Intermediate Hamiltonians for a Coulomb potential with an exponential core in two dimensions

In the continuum in two dimensions, H = −½∇² + V(r) in atomic units, with V(r) = −1/r + 2e^(−0.5r). Bound the lowest level E with m = 0 and with |m| = 1, by splitting off a solvable Coulomb Hamiltonian H₀ and projecting the rest on N functions. Errors, in brackets, are relative to the binding energy.

Bounds are rounded outwards (lower ones down, upper ones up), and the Sturmians' κ and Z in the safe direction. Errors come from the printed numbers.

Write H = H₀ + W with W > 0. By Cauchy–Schwarz, W ≥ Σ|i⟩(B⁻¹)ᵢⱼ⟨j| for any N functions, where Bᵢⱼ = ⟨i|1/W|j⟩. Bazley takes H₀'s lowest eigenstates, so the levels are bounded below by those of an N×N matrix, but capped at the first level of H₀ that is left out. Ritz's upper bound uses ⟨i|W|j⟩ in place of B⁻¹. Integrals and eigenvalues are enclosed in interval arithmetic, and errors are measured from the middle of a validated node count's interval. The tables give that matrix's lowest eigenvalue, the cap, and the resulting bounds.

For m = 0, −0.4474339 < E < −0.4474338, and the next level is between −0.06494 and −0.06493. The base potential −1.05/r leaves W = 0.05/r + 2e^(−0.5r). H₀'s levels begin −2.205, −0.245 and −0.0882, and its first two reduced radial functions are √r e^(−21r/10) and (1 − 7r/5)√r e^(−7r/10). In the first, ⟨1/W⟩ ≈ 0.588137, whose inverse 1.70028 replaces ⟨W⟩ = 399189/220900 ≈ 1.80710. For N = 2, with normalized functions, B ≈ [[0.588137, −0.0728820], [−0.0728820, 3.46012]] and B⁻¹ ≈ [[1.70473, 0.0359075], [0.0359075, 0.289764]].
N | matrix's lowest | cap | lower | Ritz | lower, next level
1 | −0.5047 | −0.245 | −0.505 (13%) | −0.397 (11%) | −0.245 (277%)
2 | −0.5026 | −0.0882 | −0.503 (12%) | −0.421 (5.9%) | −0.0882 (36%)
3 | −0.5024 | −0.045 | −0.503 (12%) | −0.422 (5.7%) | −0.0738 (14%)
4 | −0.5023 | −49/1800 | −0.503 (12%) | −0.423 (5.5%) | −0.0711 (9.5%)
6 | −0.5022 | −441/33800 | −0.503 (12%) | −0.424 (5.2%) | −0.0696 (7.2%)

Bound Coulomb states are not complete, but the Sturmians Sₙ, which are √r e^(−κr) times Laguerre polynomials orthonormal in the weight 1/r, are. With a base −Z/r, they make H₀ + ½κ² diagonal, with entries κ(n + 0.5) − Z for n = 0, 1, …. Projecting W on Sₙ/r then proves E ≥ −½κ² if that diagonal plus B⁻¹ is positive, and no omitted entry is negative. Any Z ≥ 1 keeps W positive, and Z is taken about as large as the omitted entries allow. The Ritz column uses its own κ, at which −½κ² is its result. For N = 1, κ = 1.052 and Z = 1.56 give the entries −1.034 and 0.018, and B⁻¹ ≈ 1.03412 lifts the first to 0.00012. For N = 2, κ = 0.963 and Z = 2.4 give the entries −1.9185, −0.9555 and 0.0075. Then B ≈ [[0.508646, 0.0877762], [0.0877762, 0.434042]], and the sum [[0.118595, −0.411961], [−0.411961, 1.43174]] has determinant 0.000085.
N | κ | Z | lower | Sturmian Ritz | time
1 | 1.052 | 1.56 | −0.554 (24%) | none found | 50 ms
2 | 0.963 | 2.4 | −0.464 (3.7%) | −0.253 (43%) | 0.1 s
3 | 0.9492 | 3.3 | −0.4505 (0.69%) | −0.417 (6.8%) | 0.5 s
4 | 0.94671 | 4.2 | −0.44813 (0.16%) | −0.4405 (1.5%) | 0.3 s
6 | 0.946014 | 6.1 | −0.447472 (0.0085%) | −0.44695 (0.11%) | 1.5 s
From below, two Sturmians beat the best result with six bound states.

For |m| = 1, −0.060064745 < E < −0.060064744, and the next level is between −0.03367 and −0.03366. With the base −1.05/r, H₀'s levels begin −0.245, −0.0882 and −0.045, and its first two reduced radial functions are r^(3/2) e^(−7r/10) and (1 − 7r/25)r^(3/2) e^(−21r/50). In the first, ⟨1/W⟩ ≈ 2.72887, whose inverse 0.366452 replaces ⟨W⟩ = 23961847/39096300 ≈ 0.612893. For N = 2, with normalized functions, B ≈ [[2.72887, −3.50382], [−3.50382, 53.3823]] and B⁻¹ ≈ [[0.400177, 0.0262662], [0.0262662, 0.0204568]].
N | matrix's lowest | cap | lower | Ritz | lower, next level
1 | 0.1215 | −0.0882 | −0.0882 (47%) | 0.368 (713%) | −0.0882 (162%)
2 | −0.07080 | −0.045 | −0.0708 (18%) | −0.0400 (33%) | −0.0450 (34%)
3 | −0.06704 | −49/1800 | −0.0671 (12%) | −0.0576 (4.1%) | −0.0402 (19%)
4 | −0.06568 | −441/24200 | −0.0657 (9.4%) | −0.0585 (2.6%) | −0.0392 (16%)
6 | −0.06468 | −0.0098 | −0.0647 (7.7%) | −0.0589 (1.9%) | −0.0384 (14%)
The cap sets the lower bound on E at N = 1.

The deeper base −2.5/r, tuned for N = 6, has the levels −25/18, −0.5 and −25/98. In its lowest state, ⟨1/W⟩ ≈ 0.431486, whose inverse 2.31757 replaces ⟨W⟩ = 2359205/839523 ≈ 2.81017. For N = 2, with normalized functions, B ≈ [[0.4314861, −0.1520191], [−0.1520191, 1.443316]] and B⁻¹ ≈ [[2.40689, 0.253508], [0.253508, 0.719550]].
N | matrix's lowest | cap | lower | Ritz | lower, next level
1 | 0.9287 | −0.5 | −0.500 (732%) | 1.43 (2480%) | −0.500 (1390%)
2 | 0.1459 | −25/98 | −0.256 (326%) | 0.241 (501%) | −0.256 (660%)
3 | −0.03659 | −25/162 | −0.1544 (157%) | −0.0154 (74%) | −0.155 (360%)
4 | −0.059491 | −25/242 | −0.1034 (72%) | −0.0588 (2.1%) | −0.1034 (207%)
6 | −0.060065125 | −1/18 | −0.06006513 (0.00064%) | −0.06006387 (0.0015%) | −0.0556 (65%)
The cap sets the lower bound on E at N = 1, 2, 3 and 4.

With Sturmians, the entries are κ(n + 1.5) − Z. For N = 1, κ = 0.42 and Z = 1.05 give the entries −0.42 and 0, and B⁻¹ ≈ 0.913675 lifts the first to 0.49. For N = 2, κ = 0.34732 and Z = 1.21 give the entries −0.68902, −0.3417 and 0.00562. Then B ≈ [[1.034989, −0.5984125], [−0.5984125, 2.066115]], and the sum [[0.471517, 0.336128], [0.336128, 0.239654]] has determinant 0.000019.
N | κ | Z | lower | Sturmian Ritz | time
1 | 0.42 | 1.05 | −0.0882 (47%) | −0.0248 (59%) | 70 ms
2 | 0.34732 | 1.21 | −0.06032 (0.42%) | −0.0521 (13%) | 0.2 s
3 | 0.34675 | 1.56 | −0.060118 (0.089%) | −0.05995 (0.19%) | 0.3 s
4 | 0.346635 | 1.9 | −0.060078 (0.022%) | −0.05995 (0.19%) | 0.4 s
6 | 0.3465997 | 2.5 | −0.06006568 (0.0016%) | −0.0600602 (0.0076%) | 0.7 s
From below, these Sturmians don't beat the best result with six bound states.